Slowest relaxation of a stirred mixture of 3 species

N particles react by
2A ⇌ B + C, k = 6 forward, 1 back
A + B ⇌ A + C, k = 6 forward, 4 back
A + B ⇌ 2B, k = 6 forward, 3 back
A + C ⇌ B + C, k = 6 forward, 3 back
2B ⇌ B + C, k = 6 forward, 4 back
2B ⇌ 2C, k = 9 forward, 4 back
at rates k·nn′/N, or k·n(n − 1)/N for like reactants. Bound the master equation's least nonzero decay rate Δ, over all compositions, as N → ∞.

All bounds are rounded outwards (lower ones down, upper ones up). The percentage width comes from the printed bounds.

Write dp/dt = −Hp/N. Detailed balance holds at A:B:C = 1:2:3, so H is similar to a sum of positive terms hᵢⱼ, one for each pair of particles. Two particles: H = [[12,0,0,0,−1,0], [0,12,−4,−6,0,0], [0,−6,10,0,−3,0], [0,−6,0,36,−4,−8], [−12,0,−6,−12,8,0], [0,0,0,−18,0,8]] on AA,AB,AC,BB,BC,CC. So a pair term has norm at most 42.805.

Upper bounds. The fractions obey a′ = −12a² − 6ab − 6ac + 3b² + 5bc, b′ = 6a² + 10ac − 27b² + 8c², c′ = 6a² + 6ab − 4ac + 24b² − 5bc − 8c². Near an equilibrium, linear observables are eigenfunctions up to an error of order 1/√N, so each nonzero eigenvalue x of the linearized dynamics is at least Δ. Its matrix is minus the Jacobian. For example, by composition A:B:C,
1:2:3 has [[54,−21,−4], [−42,108,−58], [−12,−87,62]]/6, x(3x² − 112x + 825) = 0, so Δ ≤ (56 − √661)/3 ≤ 10.0967.

Lower bounds. H² sums products of pair terms that coincide (≥ 0), share one particle (T) or are disjoint (R ≥ 0). If T + tR ≥ κH for n particles and some fixed t, averaging over the n-subsets of N particles gives T + tR(n − 3)/(N − 3) ≥ κH(N − 2)/(n − 2). For large N the left side is at most H², so Δ ≥ κ/(n − 2). For n = 3, κ is the least generalized eigenvalue away from the zero mode. On the class of connected states on which H acts:
AAA,AAB,AAC,ABB,ABC,ACC,BBB,BBC,BCC,CCC: H = [[36,0,0,0,−1,0,0,0,0,0], [0,36,−8,−6,0,0,0,−2,0,0], [0,−12,32,0,−3,0,0,0,−2,0], [0,−12,0,60,−8,−8,−18,0,0,0], [−36,0,−12,−24,30,−8,0,−12,0,0], [0,0,0,−18,−6,28,0,0,−6,0], [0,0,0,−12,0,0,108,−8,−8,0], [0,−12,0,0,−12,0,−36,52,−8,−24], [0,0,−12,0,0,−12,−54,−12,24,0], [0,0,0,0,0,0,0,−18,0,24]], T = [[864,0,0,12,−46,8,0,12,0,0], [0,924,−368,−288,54,0,144,−136,32,48], [0,−552,740,72,−132,36,108,72,−72,0], [144,−576,96,2292,−408,−288,−2160,192,144,0], [−1656,324,−528,−1224,868,−192,648,−588,96,144], [216,0,108,−648,−144,556,648,72,−204,0], [0,192,96,−1440,144,192,8028,−832,−640,192], [432,−816,288,576,−588,96,−3744,1880,−64,−768], [0,288,−432,648,144,−408,−4320,−96,708,0], [0,216,0,0,108,0,648,−576,0,384]], κ = 6.148
So Δ ≥ 6.14.

Lower bounds on Δ as n grows. Knabe's version uses only the n-particle gap ε and the pair term's norm, and the other columns are κ/(n − 2):
n | largest matrix | gap ε of H ≥ | Knabe (ε − 42.805)/(n − 2) | t = 0 | t = 1 | t = 100 | seconds
3 | 10 | 15.48 | none | 6.14 | 6.14 | 6.14 | 0.02
4 | 15 | 28.18 | none | 7.07 | 8.08 | 10.043 | 0.03
5 | 21 | 38.87 | none | 7.63 | 8.84 | 10.072 | 0.03
7 | 36 | 59.3 | 3.299 | 8.22 | 9.39 | 10.085 | 0.03
10 | 66 | 89.69 | 5.86 | 8.60 | 9.67 | 10.0902 | 0.04
15 | 136 | 140.2 | 7.49 | 8.87 | 9.83 | 10.0929 | 0.09
25 | 351 | 241.2 | 8.62 | 9.05 | 9.95 | 10.0945 | 0.6

So 10.0945 ≤ Δ ≤ 10.0967, a width of 0.022% of the upper bound. A worst state (uncertified) at n = 25, t = 100 has mean composition 19:32:49%, against 17:33:50% for the best equilibrium above.